The order of the levels of a sum of two powers

In the continuum in three dimensions, H = −∇² + V(r) (ħ = 1, mass ½), with V(r) = r² + 15√r. A level's label starts with its number of radial nodes plus one. In what order do the lowest levels come, and how short a proof does each step have?

Bounds are rounded outwards (lower ones down, upper ones up), and each staircase's heights away from the curve that it bounds, sometimes with an extra margin. Gaps between levels come from the printed numbers.

At a fixed energy ε, the reduced radial function obeys w″ = Qw, with Q = ℓ(ℓ + 1)/r² + (V − ε). By Sturm's theorem its zeros count the sector's levels below ε, and raising Q can only remove zeros. So a staircase above Q can prove that one level is below ε, and a staircase below Q that the next is above. The table lists consecutive levels from a validated integration, with the running number of states, not counting spin. It then gives the uncertified kinetic energy, the gap to the next level, between the middles of their intervals and relative to the lower one's kinetic energy, a separating ε, and the fewest steps found for the two staircases, with at most 60 each and round radii.

level | E between | states | ⟨T⟩ | gap | ε | steps
1s | 16.665 and 16.666 | 1 | 3.70 | 130% | 19 | 5 + 2
1p | 21.470 and 21.471 | 4 | 5.04 | 61% | 23 | 9 + 8
2s | 24.534 and 24.535 | 5 | 6.10 | 15% | 25 | 29 + 16
1d | 25.448 and 25.449 | 10 | 6.27 | 43% | 27 | 8 + 11
2p | 28.174 and 28.175 | 13 | 7.30 | 11% | 28.6 | 45 + 16
1f | 29.000 and 29.001 | 20 | 7.44 | 26% | 30 | 11 + 17
3s | 30.940 and 30.941 | 21 | 8.34 | 7.3% | – | none found
2d | 31.550 and 31.551 | 26 | 8.46 | 8.7% | 31.9 | 46 + 16
1g | 32.287 and 32.288 | 35 | 8.58 | – | – | –

Two of these pairs of staircases are written out below. On a step of height ±k², let a be k times its length. Then y = w′/w becomes k(y + k tanh a)/(k + y tanh a) for +k², and k(y − k tan a)/(k + y tan a) for −k². w starts at zero, and the last step adds a zero if it's entered with y < −k. A wall is an infinitely high step, which starts w at zero or ends the count. Each row gives the radius where a step ends, its height (proved in interval arithmetic), a, the new y and the zeros so far. The proof itself uses unrounded a and y.

For 1d < 27, Q = 6/r² − 27 + 15√r + r², and a staircase above Q must give at least one zero:
r | height | a | y | zeros
0.4 | wall | – | ∞ | 0
0.64 | 20.15 | 1.077 | 5.666 | 0
0.86 | 0.06 | 0.05389 | 2.529 | 0
1.4 | −4.23 | 1.111 | −0.4653 | 0
1.7 | −2.47 | 0.4715 | −1.492 | 0
2.05 | 0.11 | 0.1161 | −3.027 | 0
2.9 | 7.67 | 2.354 | 4.182 | 1
∞ | wall | – | – | 1

For 2p > 27, Q = 2/r² − 27 + 15√r + r², and a staircase below Q must give at most one zero:
r | height | a | y | zeros
0.205 | 27.42 | 1.073 | 6.622 | 0
0.32 | 1.11 | 0.1212 | 3.839 | 0
0.45 | −6.86 | 0.3405 | 1.916 | 0
1.35 | −9.9 | 2.832 | 3.631 | 1
1.55 | −6.66 | 0.5161 | 1.205 | 1
1.75 | −5.1 | 0.4517 | 0.08691 | 1
1.95 | −3.45 | 0.3715 | −0.6253 | 1
2.15 | −1.73 | 0.2631 | −1.123 | 1
2.45 | 0.04 | 0.06000 | −1.675 | 1
4.1 | 2.81 | 2.766 | −1.410 | 1
∞ | 20.3 | – | k ≈ 4.506 | 1

For 1f < 30, Q = 12/r² − 30 + 15√r + r², and a staircase above Q must give at least one zero:
r | height | a | y | zeros
0.55 | wall | – | ∞ | 0
0.8 | 21.1 | 1.148 | 5.621 | 0
1 | 2.81 | 0.3353 | 2.957 | 0
1.2 | −1.99 | 0.2821 | 1.585 | 0
1.6 | −3.77 | 0.7767 | −0.1791 | 0
1.8 | −2.93 | 0.3423 | −0.8197 | 0
2 | −1.78 | 0.2668 | −1.423 | 0
2.2 | −0.43 | 0.1311 | −2.116 | 0
2.5 | 1.89 | 0.4124 | −3.958 | 0
3.4 | 10.26 | 2.883 | 3.399 | 1
∞ | wall | – | – | 1

For 3s > 30, Q = −30 + 15√r + r², and a staircase below Q must give at most two zeros:
r | height | a | y | zeros
0.12 | −30.1 | 0.6584 | 7.093 | 0
0.24 | −24.8 | 0.5976 | 1.881 | 0
0.36 | −22.6 | 0.5705 | −0.9329 | 0
0.79 | −20.9 | 1.966 | 6.735 | 1
0.97 | −16.1 | 0.7222 | 1.291 | 1
1.15 | −14.3 | 0.6807 | −1.388 | 1
1.6 | −12.6 | 1.597 | 8.414 | 2
1.8 | −8.5 | 0.5831 | 2.236 | 2
1.95 | −6.7 | 0.3883 | 0.8696 | 2
2.1 | −5.3 | 0.3453 | 0.03647 | 2
2.25 | −3.9 | 0.2962 | −0.5631 | 2
2.35 | −2.5 | 0.1581 | −0.8643 | 2
2.5 | −1.5 | 0.1837 | −1.257 | 2
2.65 | −0.1 | 0.04743 | −1.567 | 2
2.9 | 1.4 | 0.2958 | −1.982 | 2
3.7 | 3.9 | 1.580 | −2.142 | 2
∞ | 12.5 | – | k ≈ 3.536 | 2